Delsarte–Yudin bounds for 68 particles on the sphere S³ with the inverse-cube repulsion 1/r³

N = 68 classical particles lie on the unit sphere in ℝ⁴, and r is the chord between two. The energy E sums 1/r³ over all 2278 pairs, and E₀ is its minimum.

Bounds are rounded outwards (lower ones down, upper ones up). Gaps come from the printed bounds, and shares of the gap are rounded so that they add up.

With t = x·y = 1 − r²/2, a pair has f(t) = 1/(2 − 2t)^(3/2). The zonal polynomials of S³ are P₁ = t, P₂ = (4t² − 1)/3, P₃ = 2t³ − t, P₄ = (16t⁴ − 12t² + 1)/5, P₅ = (16t⁵ − 16t³ + 3t)/3, P₆ = (64t⁶ − 80t⁴ + 24t² − 1)/7, P₇ = 16t⁷ − 24t⁵ + 10t³ − t, … By the addition theorem, each structure factor S_k = 1 + (1/34) Σ_pairs P_k(t) is a sum of squares. For h = Σ c_k P_k,
E = 2312 c₀ − 34 h(1) + Σ_pairs (f − h) + 34 Σ_(k≥1) c_k S_k,
so E₀ ≥ 2312 c₀ − 34 h(1) if h ≤ f and c₁, c₂, … ≥ 0.

Where should h touch f? The uniform moments are ⟨t^j⟩ = 0, 1/4, 0, 1/8, 0, 5/64, 0, 7/128, 0, … If S₁ to S_m vanished, a particle's 67 partners would have Σ t^j = 68⟨t^j⟩ − 1 = −1, 16, −1, 15/2, −1, 69/16, −1, 87/32, −1, … up to j = m. Rule m, the Gauss or Radau quadrature for these sums, puts w partners at each root t of a polynomial. As f's derivatives are nonnegative, its Hermite interpolant there is an h ≤ f. Each has c_k ≥ 0, and proves E₀ ≥ 34 Σ w f. The last column is the rule's own 1 + Σ w P_(m+1)(t), which no real configuration can make negative. All entries are calculated from the unrounded t and w.
m | polynomial | t (w) | f(t) | lower bound | S_(m+1)
1 | 67t + 1 | −0.015 (67) | 0.3458 | 787 | −21
2 | (t + 1)(22t − 5) | −1 (13.22), 5/22 (53.78) | 0.1250, 0.5205 | 1007 | −23
3 | 21t² + t − 5 | −0.512 (32.89), 0.465 (34.11) | 0.1901, 0.9028 | 1259 | −12
4 | (t + 1)(30t² − 8t − 5) | −1 (4.64), −0.296 (36.63), 0.563 (25.73) | 0.1250, 0.2396, 1.223 | 1388 | −12
5 | 54t³ + 6t² − 25t − 1 | −0.719 (16.03), −0.040 (32.72), 0.648 (18.26) | 0.1569, 0.3335, 1.691 | 1506 | −6.8
6 | (t + 1)(192t³ − 42t² − 72t + 7) | −1 (2.08), −0.563 (21.03), 0.094 (29.07), 0.687 (14.81) | 0.1250, 0.1810, 0.4102, 2.021 | 1561.6 | −6.2
7 | 152t⁴ + 40t³ − 99t² − 15t + 7 | −0.825 (8.26), −0.366 (22.26), 0.213 (24.17), 0.715 (12.32) | 0.1433, 0.2215, 0.5067, 2.323 | 1596.8 | −2.6
8 | (t + 1)(560t⁴ + 16t³ − 336t² − 6t + 21) | −1 (0.94), −0.732 (11.06), −0.276 (21.54), 0.257 (21.89), 0.723 (11.57) | 0.1250, 0.1551, 0.2453, 0.5519, 2.422 | 1605.3 | 0.58
At m = 9, 208t⁵ + 240t⁴ − 112t³ − 144t² + 3t + 9 has a root outside (−1, 1). Rule 8 has S₁₀ = 8.6, S₁₁ = −0.58, S₁₂ = −2.3, S₁₃ = 0.28, S₁₄ = 1.7.

For an explicit h of degree 6, round the nodes to −1, −0.6, −0.6, 0.1, 0.1, 0.7, 0.7 (doubled where h is tangent). Calculated unrounded and shown to 4 decimals, f's divided differences are
order 0: 0.125, 0.1747, 0.1747, 0.4141, 0.4141, 2.1517, 2.1517
order 1: 0.1242, 0.1638, 0.342, 0.6901, 2.896, 10.7583
order 2: 0.0989, 0.2546, 0.4974, 3.6763, 13.1039
order 3: 0.1416, 0.3468, 2.4454, 15.7126
order 4: 0.1866, 1.6143, 10.2055
order 5: 0.8398, 6.6087
order 6: 3.3934
h = 0.125 + 0.1242(t + 1) + 0.0989(t + 1)(t + 0.6) + 0.1416(t + 1)(t + 0.6)² + 0.1866(t + 1)(t + 0.6)²(t − 0.1) + 0.8398(t + 1)(t + 0.6)²(t − 0.1)² + 3.3934(t + 1)(t + 0.6)²(t − 0.1)²(t − 0.7)
= 0.3473 + 0.6402t + 0.3615t² − 0.9643t³ + 0.95t⁴ + 5.2513t⁵ + 3.3934t⁶
= 0.8215 + 1.799 P₁ + 2.2371 P₂ + 2.1435 P₃ + 1.6224 P₄ + 0.9846 P₅ + 0.3712 P₆.
Here f − h = (t + 1)(t + 0.6)²(t − 0.1)²(t − 0.7)² f⁽⁷⁾(ξ)/5040 ≥ 0, h(1) = 9.9793 and E₀ ≥ 1560.

Rule 8 violates S₁₁ ≥ 0. Linear programs go further, with h ≤ f proved in interval arithmetic.
degree | k > 8 held at S_k ≈ 0 | nearest shells t (w) with w ≥ 0.01, uncertified | lower bound | next S_k ≤ −0.002 (k ≤ 26) | seconds
11 | 11 | −0.273 (21.45), 0.258 (21.83), 0.723 (11.55) | 1605.4 | S₁₂ = −2.8 | 0.2
12 | 11, 12 | −0.174 (13.8), 0.272 (20.59), 0.724 (11.4) | 1606.6 | S₁₃ = −1.8 | 0.1
13 | 11, 12, 13 | −0.057 (9.52), 0.287 (18.96), 0.725 (11.28) | 1607.4 | S₁₄ = −1.6 | 0.1
14 | 11, 12, 13, 14 | 0.037 (9.14), 0.304 (16.84), 0.726 (11.19) | 1608.02 | S₁₅ = −0.61 | 0.2
26 | 11, 12, 13, 14, 15, 21, 22, 23 | 0.067 (9.26), 0.31 (15.96), 0.726 (11.16) | 1608.15 | – | 0.2

The best of 1000 numerical descents has, numerically, 13 kinds of site, with t from −1 to 0.772. Its verified energy gives 1608.15 ≤ E₀ ≤ 1617.63. Relative to the upper bound, the gap is 51% at degree 1, 38% at 2, 22% at 3, 14% at 4, 6.9% at 5, 3.5% at 6, 1.3% at 7, 0.76% at 8, 0.76% at 11, 0.68% at 12, 0.63% at 13, 0.59% at 14 and 0.59% at 26.

Of the remaining gap of 9.48, Σ (f − h) supplies 51.8% (all shares are uncertified, and from unrounded values). Here the trial's pairs are assigned to the relaxed optimum's nearest shell in t, for the first 7 of 9:
r | partners, relaxed | partners, trial | share of gap
0.740 | 11.2 | 11.41 | 45.5%
1.175 | 16.0 | 15.53 | 5.3%
1.366 | 9.26 | 10.35 | 0.3%
1.605 | 12.2 | 7.06 | 0.1%
1.636 | 5.98 | 10.71 | under 0.1%
1.796 | 4.66 | 4.65 | 0.1%
1.888 | 6.96 | 5.53 | 0.2%
The S_k supply 48.2%, with 15.1% from those that the next table leaves out. Forbidding P_k at degree 26 adds the last column to the relative gap. A 0 means zero within the solvers' tolerance.
k | c_k | relaxed S_k | trial S_k | share of gap | loss
1 | 1.99 | 0 | 2.2×10⁻⁶ | under 0.1% | 74%
2 | 2.60 | 0 | 0.0013 | 1.2% | 46%
6 | 0.928 | 0 | 0.012 | 4.1% | 6.0%
7 | 0.420 | 0 | 0.014 | 2.2% | 2.5%
8 | 0.117 | 0 | 0.16 | 6.6% | 0.31%
9 | 0 | 1.8 | 2.9 | 0% | 0
10 | 0 | 5.9 | 3.4 | 0% | 0
11 | 0.0349 | 0 | 0.52 | 6.5% | 0.050%
12 | 0.0549 | 0 | 0.63 | 12.5% | 0.11%

No slack term can exceed the gap, so a ground state has every r ≥ 0.38 (by interval bounds on the last f − h; the trial's least is 0.675) and S₁ ≤ 9.48/(34c₁) ≤ 0.15, or |Σx| ≤ 3.2.